Exact dimer ground states of a spin-(½, ½, 1, 1) chain with two dimers per cell

Each cell n ∈ ℤ has spins aₙ, bₙ, cₙ and dₙ of lengths ½, ½, 1 and 1 (ħ = 1), in that order. With Tₙ = aₙ + bₙ and Uₙ = cₙ + dₙ,

H = D + λV, D = Σₙ [0.5 Tₙ² + 0.5 Uₙ²], V = Σₙ [dₙ·Tₙ₊₁ + dₙ·Tₙ + cₙ₊₁·Uₙ].

Singlets on these dimers have energy 0. Bracket the range −λ₋ ≤ λ ≤ λ₊ in which no state is lower.

Bounds are rounded outwards (lower ones down, upper ones up), but values after ≈ are rounded to the nearest. Percentages come from the printed bounds.

If C is a spin, or a sum of spins, outside a dimer of total spin T, and has length at most ℓ, then −r T²/2 ≤ C·T ≤ ℓ T²/2, with r = 1 for ℓ = ½ and ℓ + 1 otherwise, the triplet being the worst case. H ≥ 0 as long as each dimer's term in D pays for its terms in λV.

For λ > 0, the terms of V, grouped by dimer, obey (dₙ₋₁ + dₙ)·Tₙ ≥ −3 Tₙ²/2 and cₙ₊₁·Uₙ ≥ −2 Uₙ²/2, so λ₊ ≥ 1/3. H is also the sum of the translates of

0.25 T₁² + 0.25 T₂² + 0.5 U₁² + λ[d₁·T₂ + d₁·T₁ + c₂·U₁],

which on a₁…c₂ first turns negative at |λ| = 0.5000 for total spin 0, 0.4707 for 1, 0.4977 for 2 and 0.6165 for 3 (and no sooner for any other), so λ₊ ≥ 0.47.

Any state with ⟨λV⟩ < 0 wins once |λ| > ⟨D⟩/|⟨V⟩|. Trial states that gained little or nothing are left out. As a product state that repeats every two cells, couple a₁ with b₁ to a singlet, so that ⟨a₁·b₁⟩ = −3/4; couple c₁ + a₂ (spin 3/2) with d₁ to total spin ½, pointing up, so that ⟨c₁·d₁⟩ = −5/3, ⟨d₁·a₂⟩ = −5/6, ⟨cᶻ₁⟩ = 5/9, ⟨aᶻ₂⟩ = 5/18 and ⟨dᶻ₁⟩ = −1/3; couple b₂ + c₂ (spin 3/2) with d₂ to total spin ½, pointing down, so that ⟨b₂·d₂⟩ = −5/6, ⟨c₂·d₂⟩ = −5/3, ⟨bᶻ₂⟩ = −5/18, ⟨cᶻ₂⟩ = −5/9 and ⟨dᶻ₂⟩ = 1/3. Per cell this has ⟨D⟩ = 217/324 and ⟨V⟩ = −70/81, so λ₊ ≤ 31/40 ≈ 0.7750. The best state of a finite run, with singlets elsewhere, gives λ₊ ≤ 0.6167 on c₁…d₂ (total spin 0). Matrix-product states of bond dimension χ give λ₊ ≤ 2.0264/3.3727 ≤ 0.6009 (χ = 4), 1.8614/3.2459 ≤ 0.5735 (χ = 8), 1.8331/3.2220 ≤ 0.569 (χ = 16) and 1.8386/3.2364 ≤ 0.5682 (χ = 32). Sharing each term among its copies in a cluster, equally or optimally, gives these lower bounds on λ₊:

best cluster tried of each length | equal shares | optimized | short of 0.5682 by | time
c₁…d₂ | 0.428 | 0.4339 | 24% | 0.07 s
a₁…c₂ | 0.470 | 0.470 | 17% | 0.06 s
a₁…d₂ | 0.375 | 0.482 | 15% | 0.3 s
c₁…c₃ | 0.377 | 0.505 | 11% | 2 s
b₁…c₃ | 0.377 | 0.505 | 11% | 7 s

So 0.505 ≤ λ₊ ≤ 0.5682. The lower bound comes from the row c₁…c₃, and the upper from the state with χ = 32, by separate certificates that are not printed.

For λ < 0, the terms of −V, grouped by dimer, obey −(dₙ₋₁ + dₙ)·Tₙ ≥ −2 Tₙ²/2 and −cₙ₊₁·Uₙ ≥ −Uₙ²/2, so λ₋ ≥ 1/2. H is also the sum of the translates of

0.5 T₂² + 0.375 U₁² + 0.125 U₂² + λ[d₁·T₂ + d₂·T₂ + c₂·U₁],

which on c₁…d₂ first turns negative at |λ| = 0.6919 for total spin 1, 0.7226 for 2, 0.7917 for 3 and 0.8748 for 4 (and no sooner for any other), so λ₋ ≥ 0.691.

As a product state that repeats every cell, point a₁, b₁, c₁, d₁ up. Per cell this has ⟨D⟩ = 4 and ⟨V⟩ = 4, so λ₋ ≤ 1. Finite runs give λ₋ ≤ 0.8260 on c₁…d₂ (total spin 1). Matrix-product states give λ₋ ≤ 1.4757/1.9882 ≤ 0.7423 (χ = 4), 1.3989/1.9126 ≤ 0.7315 (χ = 8) and 1.3972/1.9122 ≤ 0.7307 (χ = 16). Clusters give these lower bounds on λ₋:

best cluster tried of each length | equal shares | optimized | short of 0.7307 by | time
c₁…d₂ | 0.678 | 0.691 | 5.4% | 0.07 s
b₁…d₂ | 0.678 | 0.691 | 5.4% | 0.09 s
a₁…d₂ | 0.520 | 0.715 | 2.1% | 0.1 s
d₁…d₃ | 0.584 | 0.715 | 2.1% | 1 s
d₁…a₄ | 0.584 | 0.715 | 2.1% | 8 s

So 0.715 ≤ λ₋ ≤ 0.7307. The lower bound comes from the row a₁…d₂, and the upper from the state with χ = 16, by separate certificates that are not printed.